Three charges: a lower bound from the local energy, built term by term

Particles 1, 2 and 3 move with masses 1, 0.25 and 1 and charges −1, −2 and 2, and their centre of mass is at rest. The distances of 1 and 2 from 3 are a and b, and from each other u. Throughout, ∇² stands for Σ∇ᵢ²/mᵢ and ∇f·∇g for Σ∇ᵢf·∇ᵢg/mᵢ, summed over the moving particles. E is the ground-state energy. In units with ħ = 1, in which the Coulomb energy of unit charges at unit distance is 1,
  H = −∇²/2 + V, with V = −2/a − 4/b + 2/u.
A large variational calculation gives E ≈ −1.66944 (computed), and the continuum starts at −1.6. The task is to prove a lower bound without a basis set.

The configurations are |a − b| ≤ u ≤ a + b. The cosines of the triangle's angles at 1, 2 and 3 are c₁ = (a² + u² − b²)/(2au), c₂ = (b² + u² − a²)/(2bu) and c = (a² + b² − u²)/(2ab). The lowest state is unique and has no nodes, so it is a function of a, b and u. With Δ = ∇²,
  |∇a|² = 2, |∇b|² = 5, |∇u|² = 5, ∇a·∇b = c, ∇a·∇u = c₁, ∇b·∇u = 4c₂, Δa = 4/a, Δb = 10/b, Δu = 10/u.

The local energy of φ = exp(−S) is
  W = Hφ/φ = V + ΔS/2 − |∇S|²/2.
For any state ψ of this form, integration by parts gives ⟨ψ|H − W|ψ⟩ = ∫|∇ψ − ψ∇φ/φ|²/2 ≥ 0, so E ≥ inf W (Barta's inequality). Here S must be finite inside the region. It may have cusps, but no kink across a surface, which would add a delta function to W. W is concave in the coefficients of S, so optimizing them is a convex problem with one constraint for each configuration, and only a few constraints are active. Adding a multiple of f to S changes W at the rate Δf/2 − ∇S·∇f. It can raise the best bound by at most its coefficient times the sum of these rates, weighted by the active constraints' Lagrange multipliers. Limits are for ε → 0⁺. Where W diverges, the constraint is that its leading coefficient is not negative, and the rates are those of that coefficient. The rates use the printed coefficients. Multipliers and optimized values are only computed. The multipliers add up to 1, apart from those where W diverges, and negligible ones are left out. “Proved” means that W ≥ the bound, with its denominators cleared, was verified rigorously for all configurations by Bernstein subdivision. Proved bounds are rounded down, and the gaps and their percentages come from the bounds and E as printed.

Start with S = αa + βb + γu, for which
  W = 2(α − 1)/a + (5β − 4)/b + (5γ + 2)/u − α² − 5β²/2 − 5γ²/2 − αβc − αγc₁ − 4βγc₂.
With γ = 0, β = 0.8 and α = 1, E ≥ −3.4 is proved, which leaves a gap of 1.7 to the computed E.
At the optimum, the active constraints are:
  (1) a = 2, b = 1/ε + 2, u = 1/ε (particle 2 far away, in line on the same side of 3): W → −α² − αβ + αγ − 5β²/2 − 4βγ − 5γ²/2 + α − 1, multiplier 0.5
  (2) a = 1/ε + 2, b = 2, u = 1/ε (particle 1 far away, in line on the same side of 3): W → −α² − αβ − αγ − 5β²/2 + 4βγ − 5γ²/2 + 5β/2 − 2, multiplier 0.5
  (3) a = ε, b = 2 + ε, u = 2 (particle 1 at 3, in line on the same side of 3): εW → 2α − 2, multiplier 1.1
  (4) a = 2 + ε, b = ε, u = 2 (particle 2 at 3, in line on the same side of 3): εW → 5β − 4, multiplier 0.75
Constraint (1) lies on a = ℓ, b = 1/ε + ℓ, u = 1/ε for some ℓ, where
  W → 2(α − 1)/ℓ − (α + 0.5β − 0.5γ)² − 9(β + γ)²/4.

Each new term comes from a scan of simple ones, with constants sized from the variational wave function. Every candidate in turn is added, with all the coefficients roughly optimized, and one is picked by how much of the gap it closes, with a penalty for a long Δf. The other candidates shown are sampled afterwards, favouring those that gain, but leaving out any that beat it or nearly tie. Pairs of the candidates shown are tried too, though some may be skipped. A pair is kept only if it looks clearly better than those tried that include the term picked and have no tiny coefficient. The search also tries dropping a term that it added earlier, or changing any constant in it. These tries are reported only when they are adopted.

Round 1. About 200 candidates are tried for a term δf, including these:
  f = bu/(5 + b + u)², Δf = 10b/(u(5 + b + u)²) + 10u/(b(5 + b + u)²) + 8c₂/(5 + b + u)² − 8b(5 + 2c₂)/(5 + b + u)³ − 8u(5 + 2c₂)/(5 + b + u)³ + 12bu(5 + 4c₂)/(5 + b + u)⁴.
  f = b²/(a + u), Δf = 30/(a + u) − 4b²/(a(a + u)²) − 10b²/(u(a + u)²) − 4b(c + 4c₂)/(a + u)² + 2b²(7 + 2c₁)/(a + u)³.
  f = u²/(20 + a + b)², Δf = 30/(20 + a + b)² − 8u²/(a(20 + a + b)³) − 20u²/(b(20 + a + b)³) − 8u(c₁ + 4c₂)/(20 + a + b)³ + 6u²(7 + 2c)/(20 + a + b)⁴.
One more from the sample is left out, because its weighted sum of rates is unreliable.
With all the coefficients optimized again:
  f | rates at (1), (2), (3), (4) | weighted sum | best δ | bound
  bu/(5 + b + u)² | 0, 0, 0, 0.20 | 0.15 | no gain (meaning under about 1% of what is left to gain)
  b²/(a + u) | −6, 0, −2, 0 | −5.2 | −0.20 | −2.56
  u²/(20 + a + b)² | 0, 0, −0.0015, −0.0038 | −0.0045 | no gain
Keep b²/(a + u), so that S = αa + βb + γu + δb²/(a + u).
With δ = −0.2, γ = 0.2, β = 0.8 and α = 0.83, E ≥ −2.58 is proved, which leaves a gap of 0.91.
At the optimum, the active constraints are:
  (1) a = 1/ε² + 1/ε, b = 2/ε, u = 1/ε² + 1/ε (both far away, 90° apart as seen from 3): W → −α² − αγ − 5β²/2 − 5γ²/2, multiplier 0.61
  (2) a = 1/ε² + 1/ε, b = 1/ε, u = 1/ε² (both far away, in line on the same side of 3): W → −α² − αβ − αγ − 5β²/2 + 4βγ − 5γ²/2, multiplier 0.39
  (3) a = 2 + ε, b = ε, u = 2 (particle 2 at 3, in line on the same side of 3): εW → 5β − 4, multiplier 0.66
  (4) a = 0.13ε, b = ε, u = 1.13ε (both at 3, in line on opposite sides of 3): the coefficient of 1/ε in W, multiplier 0.14

Round 2. About 190 candidates are tried for a term ηf, including these:
  f = (u − a)²/(5 + b)², Δf = −8(u − a)/(a(5 + b)²) + 20(u − a)/(u(5 + b)²) + 2(7 − 2c₁)/(5 + b)² − 20(u − a)²/(b(5 + b)³) + 8(c − 4c₂)(u − a)/(5 + b)³ + 30(u − a)²/(5 + b)⁴.
  f = ln(3 + a), Δf = 4/(a(3 + a)) − 2/(3 + a)².
  f = 1/(5 + a + b), Δf = −4/(a(5 + a + b)²) − 10/(b(5 + a + b)²) + 2(7 + 2c)/(5 + a + b)³.
  f = a(b − u)/(2 + b + u).
  f = ln(1 + a), Δf = 4/(a(1 + a)) − 2/(1 + a)².
With all the coefficients optimized again:
  f | rates at (1), (2), (3), (4) | weighted sum | best η | bound
  (u − a)²/(5 + b)² | 0, 0, 0, 0 | 0 | no gain
  ln(3 + a) | 0, 0, 0, 5.1 | 0.71 | 2.0 | −2.04
  1/(5 + a + b) | 0, 0, −0.10, −0.82 | −0.18 | −12 | −2.29
  a(b − u)/(2 + b + u) | −6.1, −5.4, 3.8, 0 | −3.3 | no gain
  ln(1 + a) | 0, 0, 0, 15 | 2.1 | 0.70 | −2.09
Keep ln(3 + a), so that S = αa + βb + γu + δb²/(a + u) + η ln(3 + a).
With η = 2, δ = −0.27, γ = 0.05, β = 0.85 and α = 0.28, E ≥ −2.05 is proved, which leaves a gap of 0.38.
At the optimum, the active constraints are:
  (1) a = 0.9, b = 8.9, u = 9 (94° apart as seen from 3): multiplier 0.43
  (2) a = 3.43, b = 0.67, u = 2.76 (in line on the same side of 3): multiplier 0.32
  (3) a = 0.61, b = 1.87, u = 2.22 (118° apart as seen from 3): multiplier 0.25

Round 3. About 190 candidates are tried for a term ζf, including these:
  f = ln(20 + a + b), Δf = 4/(a(20 + a + b)) + 10/(b(20 + a + b)) − (7 + 2c)/(20 + a + b)².
  f = ln(10 − a + b + u), Δf = −4/(a(10 − a + b + u)) + 10/(b(10 − a + b + u)) + 10/(u(10 − a + b + u)) − 2(6 − c − c₁ + 4c₂)/(10 − a + b + u)².
  f = u²/(2 + a + b)², Δf = 30/(2 + a + b)² − 8u²/(a(2 + a + b)³) − 20u²/(b(2 + a + b)³) − 8u(c₁ + 4c₂)/(2 + a + b)³ + 6u²(7 + 2c)/(2 + a + b)⁴.
  f = u², Δf = 30. It makes ε²W → −10ζ² at a = 1/ε + 2, b = 2, u = 1/ε, so ζ = 0.
With all the coefficients optimized again:
  f | rates at (1), (2), (3) | weighted sum | best ζ | bound
  ln(20 + a + b) | −0.074, 0.062, 0.060 | 0.0030 | no gain
  ln(10 − a + b + u) | −0.19, 0.87, −0.25 | 0.13 | 1.7 | −1.97
  u²/(2 + a + b)² | −0.073, 0.93, −0.39 | 0.17 | 0.22 | −2.02
Keep ln(10 − a + b + u), so that S = αa + βb + γu + δb²/(a + u) + η ln(3 + a) + ζ ln(10 − a + b + u).
With ζ = 2, η = 2, δ = −0.16, γ = −0.14, β = 0.63 and α = 0.48, E ≥ −1.98 is proved, which leaves a gap of 0.31.
At the optimum, the active constraints are:
  (1) a = 0.75, b = 2.6, u = 2.63 (84° apart as seen from 3): multiplier 0.6
  (2) a = 3.87, b = 0.86, u = 3.59 (65° apart as seen from 3): multiplier 0.4

Round 4. About 190 candidates are tried for a term κf, including these:
  f = (b − u)²/(5 + b + u)², Δf = 20(b − u)/(b(5 + b + u)²) − 20(b − u)/(u(5 + b + u)²) + 4(5 − 4c₂)/(5 + b + u)² − 20(b − u)²/(b(5 + b + u)³) − 20(b − u)²/(u(5 + b + u)³) + 12(5 + 4c₂)(b − u)²/(5 + b + u)⁴.
  f = ln(100 + a² + u²), Δf = 2(2100 + 15a² + 2b² + 9u²)/(100 + a² + u²)².
  f = ln(100 + a² + b² + u²), Δf = 36(200 + 2a² + b² + u²)/(100 + a² + b² + u²)².
  f = ln(10 + b²), Δf = 30/(10 + b²) − 20b²/(10 + b²)².
  f = u²/(3 + u), Δf = 30/(3 + u) − 30u/(3 + u)² + 10u²/(3 + u)³.
  f = ln(20 + b²), Δf = 30/(20 + b²) − 20b²/(20 + b²)².
With all the coefficients optimized again:
  f | rates at (1), (2) | weighted sum | best κ | bound
  (b − u)²/(5 + b + u)² | 0.022, 0.075 | 0.043 | 0.25 | −1.962
  ln(100 + a² + u²) | 0.032, 0.047 | 0.038 | 2.2 | −1.902
  ln(100 + a² + b² + u²) | 0.0086, 0.11 | 0.049 | 1.2 | −1.927
  ln(10 + b²) | −0.30, 0.67 | 0.088 | 0.13 | −1.959
  u²/(3 + u) | −0.28, 1.1 | 0.27 | 0.25 | −1.923
  ln(20 + b²) | −0.13, 0.36 | 0.066 | 0.18 | −1.958
Keep ln(100 + a² + u²), so that S = αa + βb + γu + δb²/(a + u) + η ln(3 + a) + ζ ln(10 − a + b + u) + κ ln(100 + a² + u²).
With κ = 2.2, ζ = 2.4, η = 3, δ = −0.17, γ = −0.29, β = 0.592 and α = 0.2, E ≥ −1.91 is proved, which leaves a gap of 0.24.
The search went further, but those steps are left out, as each gained little or was not proved.

In all, S = 0.2a + 0.592b − 0.29u − 0.17b²/(a + u) + 3 ln(3 + a) + 2.4 ln(10 − a + b + u) + 2.2 ln(100 + a² + u²)
gives E ≥ −1.91. The gap is 14% of the first one, and 350% of the binding energy. Optimized, all the terms give −1.90, and leaving out one that was added earlier would give:
  without b²/(a + u): −2.43
  without ln(3 + a): −2.56
  without ln(10 − a + b + u): −2.03